Does a stack of six dielectric layers reflect at every angle up to 90°?

An infinite stack of period 1 has thicknesses d = 0.1, 0.2, 0.05, 0.1, 0.15 and 0.4 and permittivities ε = 2, 8, 5, 2.5, 2 and 8. Let ν be the period over the vacuum wavelength, and λ = (2πν)². Light that has angle θ in vacuum obeys −(p u′)′ = λ w u, with p = 1 and w = ε − sin²θ for TE waves, or p = 1/ε and w = 1 − sin²θ/ε for TM waves. The first gap runs from ν₁ to ν₂. Is any frequency in it for both polarizations and all θ ≤ 90°?

Bounds are rounded outwards (lower ones down, upper ones up). Percentages come from the printed numbers.

As θ grows w falls, so by min–max every edge rises, and only ν₂ at 0° and ν₁ at 90° matter. At 0° the two polarizations have the same bands, so start there with TE. The edges are the two lowest antiperiodic eigenvalues λⱼ = 1/xⱼ, and by Hadamard's theorem the period's transfer matrix has (2 + tr T)/4 = Π(1 − λxⱼ). A layer with r = d/p, m = wd and φ² = λrm multiplies (u, pu′) by [[cos φ, r sin φ/φ], [−λm sin φ/φ, cos φ]]. The running product T is a power series with exact rational coefficients, shown here cut short and rounded:

through layer | r | m | T₁₁ | T₁₂ | T₂₁ | T₂₂
1 | 0.1 | 0.2 | 1 − 0.01λ + 1.6667×10⁻⁵λ² | 0.1 − 0.00033333λ | −0.2λ + 0.00066667λ² | 1 − 0.01λ + 1.6667×10⁻⁵λ²
2 | 0.2 | 1.6 | 1 − 0.21λ + 0.00815λ² | 0.3 − 0.029λ | −1.8λ + 0.134λ² | 1 − 0.33λ + 0.01495λ²
3 | 0.05 | 0.25 | 1 − 0.30625λ + 0.016357λ² | 0.35 − 0.047479λ | −2.05λ + 0.19827λ² | 1 − 0.41125λ + 0.024425λ²
4 | 0.1 | 0.25 | 1 − 0.52375λ + 0.040892λ² | 0.45 − 0.093396λ | −2.3λ + 0.3015λ² | 1 − 0.51125λ + 0.041826λ²
5 | 0.15 | 0.3 | 1 − 0.89125λ + 0.10057λ² | 0.6 − 0.18133λ | −2.6λ + 0.512625λ² | 1 − 0.66875λ + 0.082445λ²
6 | 0.4 | 3.2 | 1 − 2.5713λ + 1.1662λ² | 1 − 0.91817λ | −5.8λ + 5.7113λ² | 1 − 3.2288λ + 1.5686λ²

The full, unrounded product has
(2 + tr T)/4 ≈ 1 − 1.45 λ + 0.68368372 λ² − 0.12600259 λ³ + 0.012303203 λ⁴ − 0.00074337246 λ⁵ + …

The xⱼ are the Green's operator's eigenvalues, all positive, and Newton's identities give its traces sₙ = Σ xⱼⁿ:
s₁ = Σr Σm/4 = 1×5.8/4 = 1.45
s₂ ≈ 1.45 s₁ − 0.68368372 × 2 ≈ 0.73513256
s₃ ≈ 1.45 s₂ − 0.68368372 s₁ + 0.12600259 × 3 ≈ 0.45260859
s₄ ≈ 1.45 s₃ − 0.68368372 s₂ + 0.12600259 s₁ − 0.012303203 × 4 ≈ 0.28717524
s₅ ≈ 1.45 s₄ − 0.68368372 s₃ + 0.12600259 s₂ − 0.012303203 s₁ + 0.00074337246 × 5 ≈ 0.18546880

Since x₁ ≤ s₁, ν₁ ≥ 0.132 (Lyapunov, Krein). The ratio sₙ/sₙ₋₁ bounds x₁ from below, being a weighted mean of the xⱼ. Likewise the roots of (s₃ − xs₂)(s₅ − xs₄) = (s₄ − xs₃)² are Ritz values, and bound x₁ and x₂ from below. From these s₂ to s₅, x² − 1.017394x + 0.2357480 ≈ 0, so x₁ ≥ 0.66043 and x₂ ≥ 0.356. Each leaves less of s₅ for the other: x₁⁵ + x₂⁵ ≤ s₅, with x₂ ≤ x₁, gives x₁ ≤ 0.70948 and x₂ ≤ 0.570. The exact traces confirm all four. Without rounding, in terms of ν = 1/(2π√x), and ending at other traces, against a true gap of about 0.03223 (uncertified, from the roots of 2 + tr T):

last trace | ν₁ | ν₂ | share of the gap proved
1 | ≥ 0.132 | ≥ 0.186 | none
2 | [0.171, 0.224] | ≥ 0.204 | none
3 | [0.181, 0.203] | ≥ 0.204 | 3.10%
4 | [0.186, 0.200] | [0.207, 0.547] | 21.7%
5 | [0.1889, 0.1959] | [0.210, 0.267] | 43.7%
6 | [0.1914, 0.1928] | [0.2196, 0.2292] | 83.2%
7 | [0.19195, 0.19210] | [0.2234, 0.2249] | 97.1%
8 | [0.192011, 0.192025] | [0.22414, 0.22434] | 99.6%
9 | [0.1920165, 0.1920180] | [0.224233, 0.224260] | 99.95%

For TM at 90°:

through layer | r | m | T₁₁ | T₁₂ | T₂₁ | T₂₂
1 | 0.2 | 0.05 | 1 − 0.005λ + 4.1667×10⁻⁶λ² | 0.2 − 0.00033333λ | −0.05λ + 8.3333×10⁻⁵λ² | 1 − 0.005λ + 4.1667×10⁻⁶λ²
2 | 1.6 | 0.175 | 1 − 0.225λ + 0.0078375λ² | 1.8 − 0.111λ | −0.225λ + 0.016125λ² | 1 − 0.18λ + 0.0056625λ²
3 | 0.25 | 0.04 | 1 − 0.28625λ + 0.013092λ² | 2.05 − 0.16542λ | −0.265λ + 0.026317λ² | 1 − 0.257λ + 0.011127λ²
4 | 0.25 | 0.06 | 1 − 0.36λ + 0.021993λ² | 2.3 − 0.24567λ | −0.325λ + 0.045629λ² | 1 − 0.3875λ + 0.023296λ²
5 | 0.3 | 0.075 | 1 − 0.46875λ + 0.040118λ² | 2.6 − 0.38892λ | −0.4λ + 0.076567λ² | 1 − 0.57125λ + 0.046748λ²
6 | 3.2 | 0.35 | 1 − 2.3088λ + 0.83883λ² | 5.8 − 4.2703λ | −0.75λ + 0.52996λ² | 1 − 2.0413λ + 0.72490λ²

The full, unrounded product has
(2 + tr T)/4 ≈ 1 − 1.0875 λ + 0.3909335 λ² − 0.05582270 λ³ + 0.004254387 λ⁴ − 0.0002013610 λ⁵ + …

s₁ = Σr Σm/4 = 5.8×0.75/4 = 1.0875
s₂ ≈ 1.0875 s₁ − 0.3909335 × 2 ≈ 0.4007893
s₃ ≈ 1.0875 s₂ − 0.3909335 s₁ + 0.05582270 × 3 ≈ 0.1781863
s₄ ≈ 1.0875 s₃ − 0.3909335 s₂ + 0.05582270 s₁ − 0.004254387 × 4 ≈ 0.08078528
s₅ ≈ 1.0875 s₄ − 0.3909335 s₃ + 0.05582270 s₂ − 0.004254387 s₁ + 0.0002013610 × 5 ≈ 0.03694830

From these s₂ to s₅, x² − 0.659189x + 0.0915024 ≈ 0, so x₁ ≥ 0.46047 and x₂ ≥ 0.198. Then x₁ ≤ 0.51618 and x₂ ≤ 0.439. The exact traces confirm all four. Without rounding, in terms of ν = 1/(2π√x), and ending at other traces, against a true gap of about 0.022493:

last trace | ν₁ | ν₂ | share of the gap proved
1 | ≥ 0.152 | ≥ 0.215 | none
2 | [0.200, 0.263] | ≥ 0.237 | none
3 | [0.212, 0.239] | ≥ 0.238 | none
4 | [0.217, 0.237] | [0.239, 0.780] | 8.89%
5 | [0.221, 0.235] | [0.240, 0.358] | 22.2%
6 | [0.2262, 0.2313] | [0.244, 0.264] | 56.5%
7 | [0.22844, 0.22915] | [0.2498, 0.2527] | 91.8%
8 | [0.228740, 0.228816] | [0.25107, 0.25144] | 98.9%
9 | [0.2287717, 0.2287797] | [0.251243, 0.251290] | 99.9%

So ν₁ at 90° lies in [0.2287717, 0.2287797] for TM, and nine traces likewise put it in [0.20784, 0.20785] for TE, against [0.224233, 0.224260] for ν₂ at 0°. Hence the first gaps share no frequency, though those of TE alone do.